Grand potential of free fermions on the Lieb lattice at T = 1

The infinite Lieb lattice has sites A, B and C in each cell (r₁,r₂). The bonds are A–B, A–B(−1,0), A–C, A–C(0,−1) and their translates, where a bare letter means cell 0. Spinless fermions hop with the one-particle matrix h, whose elements are −1 on every bond, with site energies 2 on A and 0 on B, C measured from the chemical potential. With Boltzmann's constant 1, bound W = 1/3 − T ln 2 − Ω, where Ω is the grand potential per site.

Bounds are rounded outwards (lower ones down, upper ones up), and the gaps between them come from the printed numbers.

Over h's eigenvalues ε, Ω = ⟨ε⟩/2 − T⟨ln 2cosh(ε/2T)⟩. So W is the mean of g(x) = ln cosh((1/2)√x) over the spectrum of x = h². As a sum of T ln(1 + x/ν²) over Matsubara frequencies ν, g has derivatives of alternating sign. The absolute entries of h map the site weights (2, 1, 1) to (8, 4, 4), at most 4 times as much, so x ≤ 16.

Summing the squares in a row of hᵏ gives the diagonal of h²ᵏ.
At A, h²: 2² + 4×1² = 8; h⁴: 8² + 4×2² + 4×1² = 84; h⁶: 24² + 4×9² + 4×4² + 12×1² = 976; h⁸: 84² + 4×28² + 4×20² + 12×4² + 4×2² + 4×1² = 12004.
At B and C, h²: 2×1² = 2; h⁴: 3×2² + 6×1² = 18; h⁶: 2×9² + 4² + 6×2² + 6×1² = 208; h⁸: 2×28² + 18² + 6×10² + 6×4² + 2×2² + 14×1² = 2610.

For k = 0, 1, …, the moments mₖ = ⟨xᵏ⟩ begin 1, 4, 40, 464, 17224/3, 221872/3, 981664, 13344832. The means of (16 − x)xᵏ begin 12, 24, 176, 5048/3, 17904, 604960/3.

A Gauss, Radau or Lobatto rule replaces the spectrum by a few weighted nodes with the same moments up to order K, fixing none, one or both ends of x's range as nodes. The others are the roots of a polynomial that is orthogonal under the weight which vanishes at those ends. The rule integrates a Hermite interpolant of g, whose remainder has one sign, so rules with a node at 0 give lower bounds and the others upper bounds.
K = 1: Lobatto gives (3/4) g(0) + (1/4) g(16), so W ≥ 0.331.
   Gauss gives g(4), so W ≤ 0.434.
K = 2: Radau gives (3/5) g(0) + (2/5) g(10), so W ≥ 0.371.
   Radau gives (6/7) g(2) + (1/7) g(16) ≈ 0.1985 + 0.1893, so W ≤ 0.388.
K = 3: Lobatto gives (6/11) g(0) + (54/143) g(22/3) + (1/13) g(16) ≈ 0 + 0.2739 + 0.1019, so W ≥ 0.3758.
   Gauss, from the roots of 3x² − 38x + 32, gives 0.7150 g((19 − √265)/3) + 0.2850 g((19 + √265)/3) ≈ 0.0782 + 0.3002, so W ≤ 0.3784.
K = 4: Radau, from the roots of 24x² − 413x + 1346, gives (327/673) g(0) + 0.307044 g(4.36762) + 0.2070716 g(12.84072) ≈ 0 + 0.1438266 + 0.2331528, so W ≥ 0.37697.
   Radau, from the roots of 48x² − 499x + 294, gives 0.66335 g(0.62699) + 0.289235 g(9.76884) + (109/2299) g(16) ≈ 0.05069 + 0.26395 + 0.06282, so W ≤ 0.37746.
K = 5: Lobatto, from the roots of 1323x² − 18780x + 44963, gives 0.4471510 g(0) + 0.2861773 g(3.049179) + 0.2347164 g(11.14583) + 0.03195525 g(16) ≈ 0 + 0.097511 + 0.237297 + 0.042341, so W ≥ 0.377149.
   Gauss, from the roots of 981x³ − 20868x² + 105515x − 42524, gives 0.615845 g(0.440614) + 0.234951 g(7.23639) + 0.149204 g(13.5952) ≈ 0.033314 + 0.168590 + 0.175340, so W ≤ 0.377244.
K = 6: Radau, from the roots of 31893x³ − 836316x² + 6147264x − 10237070, gives 0.4203 g(0) + 0.2756502 g(2.348416) + 0.2095247 g(9.525936) + 0.09455814 g(14.34820) ≈ 0 + 0.0740536 + 0.1874643 + 0.1156630, so W ≥ 0.377180.
   Radau, from the roots of 241263x³ − 4184892x² + 16101984x − 4655986, gives 0.5723018 g(0.314377) + 0.2029285 g(5.179385) + 0.1994407 g(11.8520) + 0.02532902 g(16) ≈ 0.022201 + 0.110097 + 0.211341 + 0.033561, so W ≤ 0.377200.

Gaps are relative to the last row's midpoint, W ≈ 0.377.
K | W ≥ | W ≤ | gap/W
6 | 0.377180 | 0.377200 | 0.0053%
7 | 0.3771859 | 0.3771896 | 0.00098%
8 | 0.37718711 | 0.37718787 | 0.00020%
9 | 0.37718734 | 0.37718750 | 4.2×10⁻⁵%
These rules and 20 exact moments took 0.06 s. The high-temperature series begins 1/2 − 5/24 + 29/180 − 36601/241920 ≈ 0.3015. Over a range of T, K = 8 gives:
T | W ≥ | W ≤
4 | 0.121893 | 0.121894
2 | 0.228052 | 0.228053
1 | 0.377187 | 0.377188
1/2 | 0.51959 | 0.51981
1/4 | 0.6155 | 0.6197

The derivatives of ½√x tanh(√x/2T) and of √x alternate too. At K = 9, the first gives the energy −0.2691551 ≤ ⟨H − μN⟩ ≤ −0.2691531 per site, hence for the entropy s = (⟨H − μN⟩ − Ω)/T, 0.4678460 ≤ s ≤ 0.4678483. The second gives −0.430 ≤ Ω ≤ −0.388 at T = 0.